Order of two Bloch levels at L in a hexagonal lattice with space group P6/mmm

A particle in the infinite continuum has H = −∇² + V, with

V = −0.3 C₁ + 0.2 C₂
C₁ = cos x + cos y + cos(x − y)
C₂ = [cos 2x + cos 2y + cos(2x − 2y)] cos z

The coordinates are the phases bᵢ·r of the cell's reciprocal basis, so ∇² = ∂x² + ∂x∂y + ∂y² + 1.5∂z², with energies in units of ħ²b₁²/2m. Reciprocal vectors G = (h, j, l) have integer entries, and |G|² = h² + hj + j² + 1.5l².

At Bloch vector k = (1/2, 0, 1/2), sector A is even under (x, y, z) → (x, x − y, z), and odd under (−x, −x + y, z) and (x, y, −z). Sector B is even under (−x, −x + y, z) and (x, x − y, z), and odd under (x, y, −z). Bound their lowest levels, E_A and E_B, and Δ = E_B − E_A.

Bounds are rounded outwards (lower ones down, upper ones up), and each term in a sum's upper bound is rounded up. Percentages, and bounds on Δ for this V, come from the printed numbers.

Term by term, V ≥ v = −(0.3×3 + 0.2×3) = −1.5.

Sector A has symmetrized waves of kinetic energy 0.625, 2.125, 2.625, …, of which ten are needed.

function | kinetic energy t | mean square
f₁ = sin(x/2) sin(z/2) | 0.625 | 1/4
f₂ = sin(3x/2 − y) sin(z/2) + sin(x/2 + y) sin(z/2) | 2.125 | 1/2
f₃ = sin(3x/2) sin(z/2) | 2.625 | 1/4
f₄ = sin(3x/2 − 2y) sin(z/2) − sin(x/2 − 2y) sin(z/2) | 3.625 | 1/2
f₅ = sin(5x/2 − 2y) sin(z/2) + sin(x/2 + 2y) sin(z/2) | 5.625 | 1/2
f₆ = sin(3x/2) sin(3z/2) | 5.625 | 1/4
f₇ = sin(5x/2) sin(z/2) | 6.625 | 1/4
f₈ = sin(3x/2 − 2y) sin(3z/2) − sin(x/2 − 2y) sin(3z/2) | 6.625 | 1/2
f₉ = sin(5x/2 − 2y) sin(3z/2) + sin(x/2 + 2y) sin(3z/2) | 8.625 | 1/2
f₁₀ = sin(5x/2) sin(3z/2) | 9.625 | 1/4

C₁f₁ = −(1/2) f₁ + (1/2) f₂ + (1/2) f₃
C₂f₁ = (1/4) f₃ + (1/4) f₄ − (1/4) f₅ − (1/4) f₆ − (1/4) f₇ − (1/4) f₈ + (1/4) f₉ + (1/4) f₁₀
Vf₁ = 0.15 f₁ − 0.15 f₂ − 0.1 f₃ + 0.05 f₄ − 0.05 f₅ − 0.05 f₆ − 0.05 f₇ − 0.05 f₈ + 0.05 f₉ + 0.05 f₁₀

So f₁ has energy θ = 0.625 + 0.15 = 0.775, and squared couplings (after normalization) w₂ = 0.15²×2 = 0.045, w₃ = 0.1² = 0.01, w₄ = 0.05²×2 = 0.005, w₅ = 0.05²×2 = 0.005, w₆ = 0.05² = 0.0025, w₇ = 0.05² = 0.0025, w₈ = 0.05²×2 = 0.005, w₉ = 0.05²×2 = 0.005 and w₁₀ = 0.05² = 0.0025. W = V − v is nonnegative with mean 1.65 in f₁, so Cauchy–Schwarz gives W ≥ |Wf₁⟩⟨Wf₁|/⟨f₁, Wf₁⟩ (Aronszajn). This rank-one term lifts the lowest level of −∇² + v from −0.875 to at least E, for any E between that and the next level, 0.625, at which Σ w/(t + v − E) ≤ 1.65²/(E + 0.875) − 1.65. At E = 0.48 the left side is 0.045/0.145 + 0.01/0.645 + 0.005/1.645 + 0.0075/3.645 + 0.0075/4.645 + 0.005/6.645 + 0.0025/7.645 ≤ 0.311 + 0.016 + 0.004 + 0.003 + 0.002 + 0.001 + 0.001 = 0.338 and the right is at least 0.359, so E_A ≥ 0.48. V averages 0.05 in f₂, so f₁ + u f₂ has energy (0.775 − 0.6 u + 4.35 u²)/(1 + 2 u²), and u = 0.1 gives E_A ≤ 0.75.

Sector B starts at t = 0.625, 1.125, 2.125, …, of which eleven are needed.

function | t | mean square
g₁ = cos(x/2) sin(z/2) | 0.625 | 1/4
g₂ = cos(x/2 − y) sin(z/2) | 1.125 | 1/4
g₃ = cos(3x/2 − y) sin(z/2) + cos(x/2 + y) sin(z/2) | 2.125 | 1/2
g₄ = cos(3x/2) sin(z/2) | 2.625 | 1/4
g₅ = cos(3x/2 − 2y) sin(z/2) + cos(x/2 − 2y) sin(z/2) | 3.625 | 1/2
g₆ = cos(5x/2 − 2y) sin(z/2) + cos(x/2 + 2y) sin(z/2) | 5.625 | 1/2
g₇ = cos(3x/2) sin(3z/2) | 5.625 | 1/4
g₈ = cos(5x/2) sin(z/2) | 6.625 | 1/4
g₉ = cos(3x/2 − 2y) sin(3z/2) + cos(x/2 − 2y) sin(3z/2) | 6.625 | 1/2
g₁₀ = cos(5x/2 − 2y) sin(3z/2) + cos(x/2 + 2y) sin(3z/2) | 8.625 | 1/2
g₁₁ = cos(5x/2) sin(3z/2) | 9.625 | 1/4

C₁g₁ = (1/2) g₁ + g₂ + (1/2) g₃ + (1/2) g₄
C₂g₁ = −(1/4) g₄ − (1/4) g₅ − (1/4) g₆ + (1/4) g₇ − (1/4) g₈ + (1/4) g₉ + (1/4) g₁₀ + (1/4) g₁₁
Vg₁ = −0.15 g₁ − 0.3 g₂ − 0.15 g₃ − 0.2 g₄ − 0.05 g₅ − 0.05 g₆ + 0.05 g₇ − 0.05 g₈ + 0.05 g₉ + 0.05 g₁₀ + 0.05 g₁₁

Here θ = 0.625 − 0.15 = 0.475, and w₂ = 0.3² = 0.09, w₃ = 0.15²×2 = 0.045, w₄ = 0.2² = 0.04, w₅ = 0.05²×2 = 0.005, w₆ = 0.05²×2 = 0.005, w₇ = 0.05² = 0.0025, w₈ = 0.05² = 0.0025, w₉ = 0.05²×2 = 0.005, w₁₀ = 0.05²×2 = 0.005 and w₁₁ = 0.05² = 0.0025. Now W has mean 1.35, and E = −0.42 lies between −0.875 and −0.375. The sum is 0.09/0.045 + 0.045/1.045 + 0.04/1.545 + 0.005/2.545 + 0.0075/4.545 + 0.0075/5.545 + 0.005/7.545 + 0.0025/8.545 ≤ 2.000 + 0.044 + 0.026 + 0.002 + 0.002 + 0.002 + 0.001 + 0.001 = 2.078, against 1.35²/0.455 − 1.35 ≥ 2.655, so E_B ≥ −0.42. V averages 0 in g₂, so g₁ + u g₂ has energy (0.475 − 0.6 u + 1.125 u²)/(1 + u²), and u = 0.39 gives E_B ≤ 0.36.

So far −1.17 ≤ Δ ≤ −0.12, which already puts B lower. Now let P project on a sector's n functions of least kinetic energy, listed above or not. Ritz's upper bound ignores the rest. Schur's lower bound keeps the couplings to them, but lowers V to −1.5 among them. Aronszajn's lowers W = V + 1.5 ≥ 0 to WP(PWP)⁻¹PW, and also bounds the second level, which Temple's inequality needs.

sector | n | Ritz (upper) | Schur | Aronszajn | Temple | (upper − best lower)/splitting | time
A | 1 | 0.78 | 0.46 | 0.48 | 0.09 | 65% | 3 ms
A | 3 | 0.7345 | 0.7263 | 0.7264 | 0.7093 | 1.8% | 2 ms
A | 7 | 0.7335 | 0.7271 | 0.7272 | 0.7132 | 1.4% | 2 ms
A | 17 | 0.728837 | 0.728778 | 0.728779 | 0.728417 | 0.013% | 3 ms
A | 38 | 0.72878591 | 0.72878507 | 0.72878508 | 0.72877515 | 0.00018% | 5 ms
B | 1 | 0.48 | −0.48 | −0.42 | no bound | 195% | 2 ms
B | 3 | 0.306 | 0.228 | 0.237 | 0.174 | 15% | 2 ms
B | 7 | 0.2751 | 0.2656 | 0.2661 | 0.2296 | 2.0% | 2 ms
B | 16 | 0.2687 | 0.2673 | 0.2673 | 0.2579 | 0.30% | 3 ms
B | 36 | 0.2675437 | 0.2675360 | 0.2675361 | 0.2674207 | 0.0016% | 5 ms

Hence −0.46124981 ≤ Δ ≤ −0.46124138, and B is lower. Among all the levels at this k (uncertified), E_A is band 4 and E_B is band 1.

First-order perturbation theory gives Δ = −0.3. Second order gives 0.775 − 0.045/1.5 − 0.01/2 − 0.005/3 − 0.0075/5 − 0.0075/6 − 0.005/8 − 0.0025/9 ≈ 0.7347 for A, which is provably too high, by about 1.3% of |Δ|. For B it gives 0.475 − 0.09/0.5 − 0.045/1.5 − 0.04/2 − 0.005/3 − 0.0075/5 − 0.0075/6 − 0.005/8 − 0.0025/9 ≈ 0.2397, which is provably too low, by about 6.0% of |Δ|.

With λV in place of V, the two unrounded second-order sums predict Δ ≈ −0.3 λ − 0.195 λ².

λ | predicted | certified Δ
−1 | 0.105 | [0.143, 0.144]
0.25 | −0.0872 | [−0.0870, −0.0869]
0.5 | −0.199 | [−0.196, −0.195]
1 | −0.495 | [−0.462, −0.461]
2 | −1.38 | [−1.07, −1.06]
4 | −4.32 | [−2.14, −2.13]